Relaxation of a shock in a biased exclusion process with up to 2 particles a site

A particle hops from a site with a to a neighbour with b at rate u(a)v(b) times 25/26 to the right and 1/26 to the left, where u(1…2) = 3, 2 and v(0…1) = 2, 3. Detailed balance makes minus the generator similar to a symmetric H = Σhᵢ on the infinite chain. Bound Δ, the infimum of its positive spectrum over finite changes to the empty chain, the full chain and the kink that is empty on the left and full on the right.

All bounds are rounded outwards (lower ones down, upper ones up). The percentage width comes from the printed bounds, as does the percentage after “at least”, which is rounded down.

By occupations, minus the generator has these nonzero blocks on one bond:
01 10 (and 1 more with this spectrum): [[3,−3], [−75,75]]/13, eigenvalues 0, 6
02 11 20: [[4,−4,0], [−225,234,−9], [0,−100,100]]/26, eigenvalues 0, 47/13, 122/13
The largest eigenvalue of any block is at most 47/5. The slowest blocks on two bonds are
001 010 100 (and 1 more with this spectrum): [[3,−3,0], [−75,78,−3], [0,−75,75]]/13, eigenvalues 0, 63/13, 93/13
002 011 020 101 110 200 (and 1 more with this spectrum): [[4,−4,0,0,0,0], [−225,240,−9,−6,0,0], [0,−100,104,0,−4,0], [0,−150,0,156,−6,0], [0,0,−225,−150,384,−9], [0,0,0,0,−100,100]]/26, eigenvalues 0, 3.52, 3.81, 5.63, 9.88, …
012 021 102 111 120 201 210: [[12,−6,−6,0,0,0,0], [−150,154,0,−4,0,0,0], [−150,0,154,−4,0,0,0], [0,−225,−225,468,−9,−9,0], [0,0,0,−100,106,0,−6], [0,0,0,−100,0,106,−6], [0,0,0,0,−150,−150,300]]/26, eigenvalues 0, 3.55, 53/13, 77/13, 6.18, …

Upper bounds. A lone particle or hole has the band w(1 − (5/13)cos k), with w = 6, so Δ ≤ 48/13. A kink's sector has exactly one zero mode, so by min–max the second level of any truncation is at least Δ. The configurations …0022…, …001122…, …0010122…, …002022…, …0012122… give [[4,−4,0,0,0], [−225,246,−6,−9,−6], [0,−150,168,0,0], [0,−100,0,108,0], [0,−150,0,0,168]]/26, whose lowest level is about 0.00130 and whose second is at most 3.89. A droplet, a few particles in the empty chain or holes in the full one, has no zero mode, so its first level counts. It is taken up to translation, at k = 0. Keeping more and more configurations, and leaving out sectors that repeat a last bound:
sector of | configurations kept | Δ ≤ | seconds, including any abandoned larger truncations
…0022… | 5, 19, 147 | 3.89, 3.480, 3.3980 | 0.7
…00122… | 6, 22, 164 | 5.01, 3.60, 3.478 | 0.7
…00200… | 3, 5, 9, 15, 31 | 3.51, 3.51, 3.51, 3.51, 3.51 | 0.04
…002100… | 8, 19, 53, 134, 526 | 3.79, 3.78, 3.78, 3.78, 3.78 | 1

Lower bounds. Let εₘ be the least nonzero level of m consecutive terms with open ends. Terms more than 1 apart commute, so their products are ≥ 0, and ‖h‖ ≤ 47/5. Squaring the block and adding its translates, as Knabe did, then gives Δ ≥ (mεₘ − 47/5)/(m − 1). Gosset and Mozgunov's weights j(m + 1 − j) on the terms give (28/27)(ε₆ − 141/140) at m = 6. More flexibly, a semidefinite program makes Σᵢⱼhᵢhⱼ/(m − |i − j|) − γΣhᵢ/m + Y⊗1 − 1⊗Y ≥ 0 on the block, where Y acts on the excited states of m − 1 terms, within each class of strings that they connect. Over all translates Y cancels and only distant products are missing, so H² ≥ γH and Δ ≥ γ.
m | largest matrix | εₘ ≥ | particles in it | Knabe | Gosset–Mozgunov | unknowns in Y | γ | seconds
2 | 7 | 3.518 | 2 | none | none | 5 | 3.23 | 0.04
3 | 19 | 3.449 | 4 | 0.4735 | 0.873 | 57 | 3.3890 | 0.07
4 | 51 | 3.430 | 4 | 36/25 | 1.84 | 513 | 3.3950 | 0.4
5 | 141 | 3.412 | 6 | 1.915 | 2.26 | 4355 | 3.3960 | 18
6 | 393 | 3.407 | 6 | 2.2084 | 2.48 | – | not run | 0.3

What mattered at m = 4. Each version of that inequality is limited by a worst block state (uncertified), whose products at distance 0, 1, … add up to about the best γ, in units of its energy. With Y = 0 it has 9, 41, 41, 9% of its energy on successive terms (averaged over degenerate states), whereas Y forces equal shares.
version | % of its energy in the leading parts of h, by particles n on the bond | products by distance | γ
Y = 0 | n = 2: 80, n = 1: 10, n = 3: 10 | 4.231, −1.008, 0.002, ≈0 | 3.22
no products beyond distance 1 | n = 2: 94, n = 1: 3, n = 3: 3 | 3.886, −0.527 | 3.358
full | n = 2: 83.0, n = 1: 8.5, n = 3: 8.5 | 4.114, −0.721, 0.002, ≈0 | 3.3950

So 3.3960 ≤ Δ ≤ 3.3980, a width of 0.059% of the upper bound. The sector of …0022… therefore has a level at least 7.9% below the lone particle's and hole's bands.